Cutting a C₂₀H₁₄ hydrocarbon with four hexagons into fragments: lower bounds in the Hubbard model

The molecule is C₂₀H₁₄, with the SMILES C=Cc1cc2ccc3cc(C=C)cc4ccc(c1)c2c34. Its 20 carbons, numbered in that order, have one π orbital each, and the 23 bonds are 1–2–…–12, 13–14–15–16–17–18, 19–20, 3–18, 5–19, 8–20, 10–13, 14–20 and 17–19. The Hamiltonian is H = −t Σ hᵢⱼ + U Σ nᵢ↑nᵢ↓, where hᵢⱼ = Σσ (c†ᵢσ cⱼσ + h.c.) hops along a bond. Here t = 1 and U = 4, so energies are in units of t.

We bound E₀, the lowest energy of this finite lattice model with 20 π electrons, using interacting pieces of at most six atoms.

Bounds are rounded outwards (lower ones down, upper ones up), unless marked “about”. Gaps and percentages come from the printed numbers.

From above, the best determinant found, which breaks spin symmetry with |n↑ − n↓| up to 0.87, gives −10.568 and a matrix-product state of bond dimension 300 gives E₀ ≤ −12.872, with a hopping energy of −22.0. For a lower bound, put xᵢ = nᵢ − 1 and qᵢ = xᵢ²/2. Since Σxᵢ = 0, the on-site terms equal 4Σqᵢ. If H is cut into pieces, E₀ is at least the sum of their lowest eigenvalues, each taken over all electron numbers N and spins S (Anderson's bound).

Start with the hexagons with linking pieces. A linking piece is a bond that those rings miss, with its neighbours if that makes at most six. Each term is shared equally among those of the six pieces that contain it. Like pieces share a row.

piece | how many | N, S | energy ≥
−(h₁₂ + h₂₃) − (1/2)(h₃₄ + h₃,₁₈) + 4(q₁ + q₂) + 2(q₃ + q₄ + q₁₈) | 2 | 5, 1/2 | −1.8561
−(1/2)(h₃₄ + h₃,₁₈ + h₅,₁₉ + h₁₇,₁₉) − (h₄₅ + h₁₇,₁₈) + 2(q₃ + q₄ + q₅ + q₁₇ + q₁₈) + (4/3)q₁₉ | 2 | 6, 0 | −3.2338
−(h₅₆ + h₆₇ + h₇₈) − (1/2)(h₅,₁₉ + h₈,₂₀ + h₁₉,₂₀) + 2(q₅ + q₈) + 4(q₆ + q₇) + (4/3)(q₁₉ + q₂₀) | 2 | 6, 0 | −3.2393

So E₀ ≥ −2×1.8561 − 2×3.2338 − 2×3.2393 = −16.6584. The pieces' ground states disagree: ⟨h₅,₁₉⟩ is 0.86 in {5, 6, 7, 8, 19, 20} but 0.93 in {3, 4, 5, 17, 18, 19} (the symmetry-averaged trial state has 0.91), and ⟨q₄⟩ is 0.050 in {1, 2, 3, 4, 18} but 0.157 in {3, 4, 5, 17, 18, 19} (the trial state has 0.110). Moving a little of a term to the piece where it contributes the higher energy raises the sum.

The next table tunes the shares, then adds a free-electron piece that spans the whole graph (its minimum is −Σ|one-electron levels|), and then lets overlapping pieces trade terms Sᵢ·Sⱼ, xᵢxⱼ and longer hops that cancel in the sum. A piece that lies inside a larger one is dropped.

pieces | how many | atoms in each | equal | tuned | free piece | trades | gap/hopping energy | seconds
bonds | 23 | 2 | −30.35 | −30.16 | −22.31 | −22.31 | 43% | 1.6
stars (an atom and its neighbours) | 18 | 3–4 | −17.94 | −15.44 | −15.44 | −15.32 | 11% | 2.5
connected triples | 34 | 3 | −20.22 | −18.25 | −17.70 | −17.66 | 22% | 3.2
hexagons with linking pieces | 6 | 5–6 | −16.66 | −16.03 | −15.91 | −15.75 | 13% | 6.9
connected sets of four | 58 | 4 | −19.81 | −15.35 | −15.35 | −14.83 | 8.9% | 19
bonds with all their neighbours | 21 | 4–6 | −17.56 | −14.77 | −14.77 | −14.22 | 6.1% | 24

For the bonds with all their neighbours, the three steps remove 60%, 0% and 12% of the equal shares' gap. The stars end above the hexagons with linking pieces, although the latter have up to six atoms. Without the free piece, the tuned bonds do worse than simply dropping U, which gives about −27.35.

Here is a whole certificate on the bonds with all their neighbours, with the shares from the column “tuned” rounded. Two pieces are left with no terms. Copies are images under the symmetries of H. A piece's slack is its mean in the symmetry-averaged trial state less its bound.

piece | copies | N, S | energy ≥ | slack
−h₁₂ − 0.6h₂₃ − 0.1(h₃₄ + h₃,₁₈) + 4q₁ + 3.8q₂ + 0.7q₃ + 0.05(q₄ + q₁₈) | 2 | 5, 1/2 | −1.179 | 0.030
−0.2h₂₃ − 0.5h₃₄ − 0.35h₃,₁₈ − 0.15h₄₅ + 0.1q₂ + 1.7q₃ + 1.85q₄ − 0.1q₅ + 0.5q₁₈ | 4 | 5, 1/2 | −0.760 | 0.105
−0.05h₃₄ − 0.15h₄₅ − 0.1(h₅₆ + h₅,₁₉) − 0.05q₃ + 0.55q₄ + 0.6q₅ + 0.05(q₆ + q₁₉) | 4 | 5, 1/2 | −0.264 | 0.043
−0.6h₄₅ − 0.8h₅₆ − 0.4h₅,₁₉ − 0.5h₆₇ + 0.85q₄ + 2.85q₅ + 3.4q₆ + 0.55q₇ − 0.1q₁₉ | 4 | 4, 0 or 6, 0 | −1.523 | 0.212
−0.1(h₄₅ + h₅₆) − 0.15h₅,₁₉ − 0.05(h₁₇,₁₉ + h₁₉,₂₀) + 0.2q₄ + 0.6q₅ + 0.65q₁₉ | 4 | tie, 5 to 7 electrons | −0.266 | 0.055
−0.3(h₅,₁₉ + h₈,₂₀ + h₁₄,₂₀ + h₁₇,₁₉) − 0.8h₁₉,₂₀ + 0.05(q₅ + q₈ + q₁₄ + q₁₇) + 2.8(q₁₉ + q₂₀) | 1 | 6, 0 | −1.235 | 0.251

So E₀ ≥ −2×1.179 − 4×0.760 − 4×0.264 − 4×1.523 − 4×0.266 − 1.235 = −14.845. The slacks of all copies add up to 1.971, which is this certificate's gap up to rounding, and 43% of that lies in the piece on {4, 5, 6, 7, 19} and its images. The best entry in the table of all the cuts gives −14.22 ≤ E₀ ≤ −12.872.